Dicke model of 2 qubits

N = 2 qubits with Pauli matrices X, Y, Z couple to an untruncated mode through q = a + a† and y = ΣXᵢ/√N. In units of a's quantum,
H = a†a + 0.25ΣZᵢ + 0.4qy.
Enclose the ground energy E over all spin sectors, and ⟨q²⟩.

Bounds are rounded outwards (lower ones down, upper ones up), and product states' energies are rounded up. Gaps come from the printed numbers.

With |A|² = A†A, a†a = |a − a†|²/4 + q²/4 − 1/2, so the commuting coordinates x = (q, y) have the potential xᵀKx/4, with K = [1, 0.8; 0.8, 0]. The qubits' splitting is Δ = 0.5. If their total spin were an oscillator (Holstein–Primakoff), the squared frequencies would be the eigenvalues of diag(1, 0.5)(K + diag(0, 0.5)), so z² − 1.25z − 0.07 = 0 and z ≈ −0.0537, 1.30. A negative root means that ⟨X⟩ = 0 is unstable at large N, so there is no estimate. A product state with ⟨X⟩ = 0.624, and each mode in its best Gaussian state, gives E ≤ −0.5153. Ritz's method on 243 permutation-symmetric states about ⟨X⟩ = 0 gives E ≤ −0.6325, a gain of C ≈ 0.117.

From below, subtract |A|²/4 for one operator A on each mode and each qubit, as if the ground state were a Gaussian in x.
For a: A = (a − a†) + 0.93q + 0.61y. Its commutator leaves (0.93 − 1)/2 = −0.035.
For a qubit: A = −icY + 0.89(X − y/√2) + (0.34q + 0.63y)/√2. Its own X has the weight 0.89 + (0.63 − 0.89)/2 = 0.76, so c = 0.5/0.76 ≈ 0.65789 makes the commutator supply 0.25Z. In the sum over the group, Σ(X − y/√N)² = N − y² and its cross terms cancel, so the group costs 2(c² + 0.89²)/4 ≤ 0.6125.
Let W's rows be the linear forms in x that end each A. What is left of K is
K + diag(0, 0.89²) − WᵀW = [0.0195, 0.0185; 0.0185, 0.0231].
That is positive semidefinite, with the nonzero pivots 0.020, 0.0055, so E ≥ −0.035 − 0.6125 = −0.6475.

With more digits, and with parts of W left out:
restriction | lower bound | gap/C | time
no x in the mode's A (adiabatic) | −1.016 | 3.3 | 10 ms
W diagonal | −1.005 | 3.2 | 10 ms
no q in the qubits' A | −0.685 | 0.45 | 10 ms
no y in the mode's A | −0.821 | 1.6 | 10 ms
no restriction | −0.6398 | 0.062 | 10 ms

Re-optimized squares give H + 0.05q² ≥ −0.5658 and H − 0.05q² ≥ −0.7363. Subtracting E ≤ −0.6325 and dividing shows 1.334 ≤ ⟨q²⟩ ≤ 2.076 in the ground state, where a's vacuum has 1.

With one thing changed, and C taken afresh in each row:
change | product state's ⟨X⟩ | its energy | oscillator estimate | E | gap/C
mode–qubit couplings × 0.25 | 0 | −0.500000 | −0.506837 | [−0.506768, −0.506756] | 0.0018
× 0.5 | 0 | −0.50000 | −0.52982 | [−0.52837, −0.52814] | 0.0082
× 0.75 | 0 | −0.5000 | −0.5831 | [−0.5694, −0.5677] | 0.025
× 1.5 | 0.938 | −0.806 | unstable | [−0.922, −0.882] | 0.53
× 2 | 0.981 | −1.328 | unstable | [−1.414, −1.353] | 2.4
each N × 4 | 0.624 | −2.061 | unstable | [−2.212, −2.190] | 0.17
each N × 20 | 0.624 | −10.306 | unstable | [−10.465, −10.392] | 0.85